14 s and d bosons between the U(5), O(6) and SU(3) limits: the lowest L = 8 level

In the interacting boson model of a nucleus, 14 bosons occupy one s and five d states. With n_d the number of d bosons, d̃_m = (−1)^m d_(−m) and T_k = [d† × d̃] coupled to rank k,
H = −Q·Q − 2 T₃·T₃, Q = d†s + s†d̃ − 0.2 (√7/2) T₂,
in units of the quadrupole strength. Bound E, the lowest energy with angular momentum L = 8.

After allowing for any numerical error, bounds are rounded outwards (lower ones down, upper ones up), and gaps come from the printed numbers. In the pair matrices, diagonal elements are rounded down, and the others away from zero.

Q = 0.8 Q′ + 0.2 Q″ mixes generators of O(6) and SU(3), so Q·Q = 0.8 Q′·Q′ + 0.2 Q″·Q″ − 0.28 T₂·T₂. In the labels σ of O(6) and τ of O(5), Q′·Q′ = σ(σ + 4) − τ(τ + 3), while Q″·Q″ = C/2 − 3L(L + 1)/8 with the SU(3) Casimir C = λ² + μ² + λμ + 3λ + 3μ, and T₂·T₂ = [4n_d(n_d + 5) − 4τ(τ + 3) + L(L + 1)]/14. Also T₃·T₃ = τ(τ + 3)/2 − L(L + 1)/10. So at L = 8, H = f − 0.8 σ(σ + 4) − 0.1 C, with f = 0.4 n_d + 0.08 n_d² − 0.28 τ(τ + 3) + 21.24, and E is at least the sum of the parts' minima. This L allows τ = 4, 5, 6, 7, 8, … with n_d = τ, τ + 2, …, and f is least at n_d = 14, τ = 14. With σ ≤ 14 and C ≤ 28·31 (at λ = 28, μ = 0), E ≥ −24.12 − 201.6 − 86.8 ≥ −312.52. The first two parts both conserve τ, and together are tridiagonal in n_d, since σ(σ + 4) = 14·18 − P†P with P = d̃·d̃ − s². At τ = 14 the only element is (−225.72). Next, τ = 13 has no level below −219.88, τ = 12 none below −214.29 and τ = 11 none below −208.98, nor do the remaining τ. So E ≥ −225.72 − 86.8 ≥ −312.52.

H is also a sum over 91 pairs, once one-body terms are shared among 13 partners. On the pair states (s², d²) of spin 0, (sd, d²) of spin 2 and d² of spin 4, the pair Hamiltonian, rounded so that its lowest eigenvalues can only fall, is [−0.7693, −4.4722; −4.4722, 4.8646], [−2.6824, 0.7484; 0.7484, −3.7654] and −1.0354, with lowest eigenvalues ≥ −3.2378, −4.1477 and −1.0354. So E ≥ 91·(−4.1477) ≥ −377.45. Fixing ⟨L·L⟩ = 72 gives −289.27. That optimum is no state, since its unrounded moments give Var(n_d) ≈ −7.9.

Squares of one-body operators can't be negative, so they can be subtracted from H first, as can any multiple of L·L − 72, which vanishes in this sector. The best choice, rounded, is O₁†·O₁ + 0.1963 (L·L − 72), with O₁ = −0.11 d†s − 0.373 s†d̃ − 0.514 (√7/2) T₂. The pair matrices become [−0.6233, −4.6557; −4.6557, 6.1771], [−2.8198, 0.2839; 0.2839, −2.5079] and −2.9885, with lowest eigenvalues ≥ −2.9883, −2.9878 and −2.9885. So E ≥ 91·(−2.9885) ≥ −271.96. Unrounded, the bound is −271.91. Reoptimized, it falls to −285.78 without the squares of rank 2, while any other one kind can be left out to these digits.

The lowest L = 8 states of the three symmetry limits, and diagonalization (351 states), give upper bounds. The relaxations' moments are uncertified.
source | bound on E | ⟨n_d⟩ | ⟨n_d²⟩ | ⟨Q·Q⟩ | ⟨T₃·T₃⟩
U(5) vibrator | ≤ −148.11 | 4.00 | 16.00 | 134.52 | 6.80
O(6) γ-soft rotor | ≤ −239.13 | 7.00 | 52.00 | 225.54 | 6.80
SU(3) rotor | ≤ −252.84 | 9.43 | 91.85 | 223.84 | 14.50
diagonalization | ≤ −267.30 | 8.09 | 68.50 | 231.36 | 17.98
with squares (30 ms) | ≥ −271.91 | 8.52 | 81.64 | 222.50 | 24.70
pairs and L·L (20 ms) | ≥ −289.27 | 10.65 | 105.42 | 166.31 | 61.48
So −271.91 ≤ E ≤ −267.30, with the lower bound from the unrounded squares, which aren't printed. Relative to the quadrupole energy 231.36, the gaps are 20% for the separate Casimirs, 20% for the tridiagonal bound, 9.5% for pairs with ⟨L·L⟩ fixed and 2.0% with squares.

Two lower bounds and the upper bound, for even L up to 8:
L | tridiagonal | with squares | E ≤
0 | −322.33 | −285.67 | −281.51
2 | −331.99 | −284.55 | −280.34
4 | −327.86 | −281.93 | −277.59
6 | −321.37 | −277.73 | −273.25
8 | −312.52 | −271.91 | −267.30
E(2) − E(0) lies between −3.04 and 5.33, so these bounds don't order the two.